Ground state of 7 particles with the Yukawa repulsion exp(−r)/r on a spherical cap

7 identical classical particles lie on the part z ≥ 1/2 of the sphere ρ² + z² = 1 (ρ is the distance from the z axis). Each of the 21 pairs adds v = exp(−r)/r, with r the straight-line distance. Enclose the lowest energy E₀ over all configurations.

Bounds, including the cost of any other n, are rounded outwards (lower ones down, upper ones up). Gaps come from the printed bounds.

The tangent in r² at r = 1.32 gives v ≥ 0.43713 − 0.13474r² (rounded outwards). All points lie in a ball of squared radius 0.75, so Σ_pairs r² ≤ 36.75, and E₀ ≥ 4.22. A regular 7-gon at ρ = 0.86 has the distances 0.746, 1.345, 1.677. Unrounded, they give v = 0.6353, 0.1938, 0.1115, so E₀ ≤ 6.585.

The best of 600 numerical descents (point group C6v), with its particles grouped by place on the meridian, and with distances and energies from the unrounded positions:
particles | ρ | z | azimuths φ (°) | nearest r | Σv within
1 | 0 | 1 | – | 1 | 0
6 | 0.866 | 0.5 | 0 60 120 180 240 300 | 0.866 | 4.11310
Pairs between rows add 2.20728. The total, verified and rounded up, gives E₀ ≤ 6.32038.

Let K(x, x′) = Σ_m K_m(s, s′) cos m(φ − φ′), s being the place on the meridian. If each K_m is a positive semidefinite form in a few functions of s, then Σ_ij K, with i = j included, is a sum of squares. Subtracting it and sharing the one-body terms among the pairs gives E₀ ≥ 21 min [v − 2K(x, x′) + W(x) + W(x′)] with W = −K(x, x)/6. With functions adapted to the trial configuration above, a semidefinite program picks K at sampled positions, and the minimum is then bounded rigorously on small cells that cover all positions. Its dual, the relaxed optimum, is a pair distribution that no configuration need have. The table gives its (uncertified) particle count and mean z in zones cut midway between the rows above, omitting zones with under 0.01 and merging neighbours whose means nearly coincide. Gaps are relative to 7a|v′(a)| = 6.34, with a = 0.866 the median nearest distance.
functions for m = 0, 1, … | relaxed optimum | lower bound | gap | seconds
3 1 | 7 at 0.5 | 4.22 | 33% | 6.8
3 2 1 1 | 7 at 0.5 | 6.125 | 3.1% | 6.6
4 3 2 2 1 1 | 1 at 1, 6 at 0.5 | 6.32003 | 0.0055% | 7.4

A harmonic costs nothing on a thin ring where its own sum vanishes. On the trial's largest row, the unrounded angles give Σ_ij cos m(φ − φ′) = 0 for m = 1 to 5. Most of the best kernel's gap of 0.00035 is lost in passing from sampled positions to whole cells.

The number n of particles with z > cos(π/6) ≈ 0.866 is 1 in the trial and 1 in the best kernel's relaxed optimum. Once n is fixed, pairs with two, one or no particles there can have separate minima. For n = 1 a new kernel gives 6 × 0.33071306 + 15 × 0.28905498 ≥ 6.32010. One more kernel is made for n = 0 and one for n = 2 to 7 together (20 s in all), and each n takes the best bound from any kernel, the earlier ones included:
n | E, at least
0 | 6.49341
1 | 6.32010
2 | 6.91158
3 | 7.48795
4 to 7 | 7.97893
Every ground state thus has n = 1, and any other n costs at least 0.17 more. In all, 6.32010 ≤ E₀ ≤ 6.32038, a gap of 0.0044% against the tangent's 33%.